Two qubits, and two modes with transverse and anisotropic coupling

With Pauli matrices X, Y, Z and untruncated oscillators a and b, in units of a's quantum,
H = a†a + 2b†b + (0.4X₁ + 0.2X₂)(a + a†) + [(0.4(X₁ − X₂) + 0.2i(Y₁ − Y₂))b† + h.c.].
Bound the ground energy E from below, by sums of squares and by constraints on the ground state's moments.

Bounds are rounded outwards (lower ones down, upper ones up). Gaps and percentages come from the printed numbers, unless stated otherwise.

H is real and commutes with Z₁Z₂(−1)^(a†a + b†b). A Ritz state with up to 8 quanta gives E ≤ −0.51419294, which is S ≈ 0.514 below the uncoupled level at 0. Dropping the squares A†A with A = 0.4X₁ + 0.2X₂ + a and 2A†A with A = 0.2(X₁ − X₂) + 0.1i(Y₁ − Y₂) + b leaves −0.4 + 0.08(Z₁ + Z₂) + 0.04Y₁Y₂, so E ≥ −0.5650, a gap of 0.099 S.

Any other squares A†A may be dropped too, if what remains acts on the qubits alone. Letting A combine a, a†, b, b† and qubit operators of the same symmetry gives −0.5252, closing 78% of that gap. Further terms in A, the best pair first, with the runners-up in brackets:
Z₁a and Z₁a†: −0.5176, 93% closed (in their place, the pair with Z₁b would reach about −0.5195 and that with Z₁Z₂a −0.5203).
Z₂b and Z₂b†: −0.5154, 98% closed (in their place, the pair with Z₁Z₂b would reach about −0.5155 and that with Z₂a −0.5157).
Z₁b and Z₁b†: −0.51494, 99% closed (in their place, the pair with Z₁Z₂a would reach about −0.51505 and that with Z₂a −0.51507).
Z₂a and Z₂a†: −0.51468, 99% closed (in their place, the pair with Z₁Z₂a would reach about −0.51482 and that with Z₁Z₂b −0.51485).

Allowing every A that is linear in the oscillators is the same as minimizing ⟨H⟩ over moments of degree 2 with all ⟨A†A⟩ ≥ 0, and gives −0.51462. An eigenstate also has ⟨[H, O]⟩ = 0, which that optimum violates. Of the most violated cases, these four gain most, with shares from unrounded bounds:
[H, X₁a] = −0.4 − 0.2X₁X₂ − X₁a − 0.4(Z₁ab − Z₁b†a) has the mean 0.0029. Imposed alone, it closes 1.8% of what is left.
[H, iY₁a] = −0.4Z₁ − 0.2iY₁X₂ − iY₁a − 0.8(Z₁a² + Z₁a†a + Z₁ab + Z₁b†a) has the mean 0.0031. Imposed alone, it closes under 1% of what is left.
[H, X₁b] = −0.4 + 0.2Z₁ + 0.4X₁X₂ + 0.2iX₁Y₂ − 2X₁b − 0.4(Z₁b² − Z₁b†b) has the mean 0.0019. Imposed alone, it closes under 1% of what is left.
[H, iY₁b] = 0.2 − 0.4Z₁ + 0.4iY₁X₂ − 0.2Y₁Y₂ − 2iY₁b − 0.8(Z₁ab + Z₁a†b + Z₁b² + Z₁b†b) has the mean 0.0017. Imposed alone, it closes under 1% of what is left.
A ground state has ⟨O†[H, O]⟩ ≥ 0 as well, since O cannot lower its energy. The cases that limit the fourth moments are
O = a²: ⟨0.8X₁a†²a + 0.4X₂a†²a + 2a†²a²⟩ ≤ 0.
O = ab: ⟨0.4(X₁a†b†a − X₂a†b†a + X₁a†b†b) + 0.2i(Y₁a†b†a − Y₂a†b†a) + 0.2X₂a†b†b + 3a†b†ab⟩ ≤ 0.
O = b²: ⟨0.8(X₁b†²b − X₂b†²b) + 0.4i(Y₁b†²b − Y₂b†²b) + 4b†²b²⟩ ≤ 0.

In the table O runs over the products whose commutator fits the degree, and ⟨Oᵢ†[H, Oⱼ]⟩ is a positive matrix.
constraints | moments | lower bound | gap/S | time
degree 2: squares | 65 | −0.51462 | 8.3e-4 | 20 ms
and [H, O] | 65 | −0.51457 | 7.3e-4 | 30 ms
and O†[H, O] | 65 | −0.51457 | 7.3e-4 | 40 ms
degree 4: squares alone | 291 | −0.51462 | 8.3e-4 | 0.2 s
and O†[H, O] for O = a², ab, b² | 291 | −0.5141953 | 4.6e-6 | 0.2 s
and [H, O] | 291 | −0.5141945 | 3.0e-6 | 0.2 s
and O†[H, O] | 291 | −0.51419295* | 1.9e-8 | 1 s
*Proved, but the solver was too inaccurate to tell whether these constraints give more.
Squares of degree 4 alone gain nothing, as their quartic terms cannot cancel. The solver's residuals are bounded with the ground state's ‖aᵏψ‖ ≤ 0.6ᵏ and ‖bᵏψ‖ ≤ 0.6ᵏ, which follow from taking those powers for O. Maximizing ⟨H⟩ under the last row's constraints gives E ≤ −0.51385 with no trial state.

With ⟨H⟩ held below the Ritz bound, the sixth row encloses these moments of the equal mixture of ground states:
moment | first row's optimum (uncertified) | proved
⟨X₁a⟩ | −0.371 | [−0.3690, −0.3689]
⟨X₂a⟩ | −0.205 | [−0.2047, −0.2046]
⟨X₁b⟩ | −0.236 | [−0.2349, −0.2348]
⟨iY₁b⟩ | 0.221 | [0.2203, 0.2204]
⟨X₂b⟩ | 0.246 | [0.2456, 0.2457]
⟨iY₂b⟩ | −0.256 | [−0.2560, −0.2559]
⟨a²⟩ | 0.189 | [0.1885, 0.1886]
⟨a†a⟩ | 0.168 | [0.1663, 0.1664]
⟨b†b⟩ | 0.136 | [0.1357, 0.1358]